Enclosing the natural occupation numbers of phenoxazine

Phenoxazine, C₁₂H₉NO, has the SMILES c1ccc2c(c1)Nc1ccccc1O2, whose order numbers its heavy atoms. It is held planar, with these (y, z) in Å and their images under y → −y: C1 (−3.64, −0.56), C2 (−3.61, 0.83), C3 (−2.37, 1.49), C4 (−1.19, 0.76), C5 (−1.21, −0.64), C6 (−2.45, −1.30), N7 (0, −1.33), O14 (0, 1.47). Hydrogens lie on the outer bisectors, with C–H = 1.09 Å and N–H = 1.01 Å. Ĥ is the Coulomb Hamiltonian of 14 of its 16 valence π electrons (82 electrons in all are frozen) in 10 orbitals: π₂² π₃² π₄² π₅² π₆² π₇² π₈² of Hartree–Fock (RHF) in 6-31G, and the lowest 3 of the 6 virtual π combinations closest to the STO-3G space. Its rounded integrals define a finite-basis problem, not the continuum one. Energies are in mEh, with totals counted from E(RHF) = −588.742 Eh. The Fock levels are π₂ −547 (40% on N7), π₃ −515, π₄ −453, π₅ −350, π₆ −347 (16% each on C11 and C2), π₇ −318 (16% each on C12 and C3), π₈ −259 (23% on N7), π₉ 205 (17% each on C5 and C8), π₁₀ 218 (16% each on C12 and C3) and π₁₁ 233. Percentages are uncertified weights of orbitals on atoms and, below, of vectors in excitations i → a of the RHF determinant (only the largest are listed).

ψ is the lowest of 2500 ¹A₁ states (in C₂v), and n₁ ≥ … ≥ n₁₀ are the eigenvalues of its spin-summed one-electron density matrix. Given sharp floors L under its energy and β under the next level, bound them from the energies E and occupations of trial states φ: configuration interaction truncated by excitation rank. Bounds are rounded outwards. Widths are taken from the printed bounds; other table entries, intermediate steps and diagnostics use unrounded values.

As an exception, sums of occupations come from their rounded bounds. The margin (±) from Weyl's inequality is rounded up.

The second ¹A₁ level (60% π₈ → π₁₁), rounded down, is β = 252. A verified Cholesky factorization of Ĥ − β plus a rank-one term proves that only ψ lies below it (this step needs the whole matrix, and is not timed below). A converged Temple bound gives L ≈ −47.3274. By Eckart, the angle between φ and ψ has sin²θ ≤ (E − L)/(β − L). Half of any orbital's occupation is a probability, sin²α, and no measurement separates two states by more than their angle, so α moves by at most θ. By min–max this holds for each n_k.

CISD lies 2.0388 above L, so θ ≤ arcsin √(2.0388/299.327) ≈ 0.08263. Its n₈ = 0.0411 has α = 0.1438, so ψ's lies between 2 sin²(0.1438 − θ) and 2 sin²(0.1438 + θ), in [0.007, 0.101]. Its n₇ = 1.9666 has α = 1.4412, so ψ's lies between 2 sin²(1.4412 − θ) and 2 sin²(1.4412 + θ), in [1.911, 1.996]. Weyl's inequality with the trace distance gives only n₈ = 0.0411 ± 0.166, which does not even prove it positive. The last column divides by the uncertified true n₈ = 0.0463.
φ | dimension | ms to find φ | E − L | θ ≤ | true θ (uncertified) | n₇ of φ | of ψ | n₈ of φ | of ψ | width/n₈
RHF | 1 | <0.1 | 47.3 | 0.409 | 0.25 | 2 | [1.683, 2] | 0 | [0, 0.317] | 6.8
CISD | 132 | 0.9 | 2.04 | 0.0827 | 0.039 | 1.9666 | [1.911, 1.996] | 0.0411 | [0.007, 0.101] | 2.0
CISDT | 596 | 22 | 1.51 | 0.0710 | 0.033 | 1.9660 | [1.919, 1.993] | 0.0421 | [0.011, 0.093] | 1.8
CISDTQ | 1514 | 330 | 0.0270 | 0.00951 | 0.0036 | 1.9625 | [1.957, 1.968] | 0.0462 | [0.040, 0.053] | 0.28
CISDTQ5 | 2246 | 1300 | 0.00924 | 0.00556 | 0.0020 | 1.9624 | [1.9593, 1.9654] | 0.0462 | [0.0429, 0.0497] | 0.15

With CISDTQ5's θ ≤ 0.00556:
occupation | φ's natural orbital | in φ | α | in ψ
n₁ | 89% π₂ | 1.9995 | 1.5555 | [1.99913, 1.99982]
n₂ | 89% π₄ | 1.9971 | 1.5328 | [1.9962, 1.9980]
n₃ | 96% π₃ | 1.9971 | 1.5327 | [1.9961, 1.9979]
n₄ | 63% π₆ | 1.9805 | 1.4718 | [1.9782, 1.9826]
n₅ | 92% π₈ | 1.9801 | 1.4710 | [1.9778, 1.9823]
n₆ | 96% π₇ | 1.9625 | 1.4335 | [1.9594, 1.9656]
n₇ | 65% π₅ | 1.9624 | 1.4333 | [1.9593, 1.9654]
n₈ | 99% π₁₀ | 0.0462 | 0.1526 | [0.0429, 0.0497]
n₉ | 100% π₁₁ | 0.0440 | 0.1489 | [0.0408, 0.0474]
n₁₀ | 99% π₉ | 0.0305 | 0.1237 | [0.0278, 0.0333]

The weak occupations, from n₈ on, add up to [0.111, 0.131], while 14 less the others gives [0.108, 0.134]. Between 0.02 and 1.98, a common rule for choosing active orbitals, lie n₆ to n₁₀, and n₄ and n₅ remain undecided. Lowering L by 0.1 would widen n₈ to [0.035, 0.059], by 1 to [0.017, 0.088] and by 10 to [0, 0.215].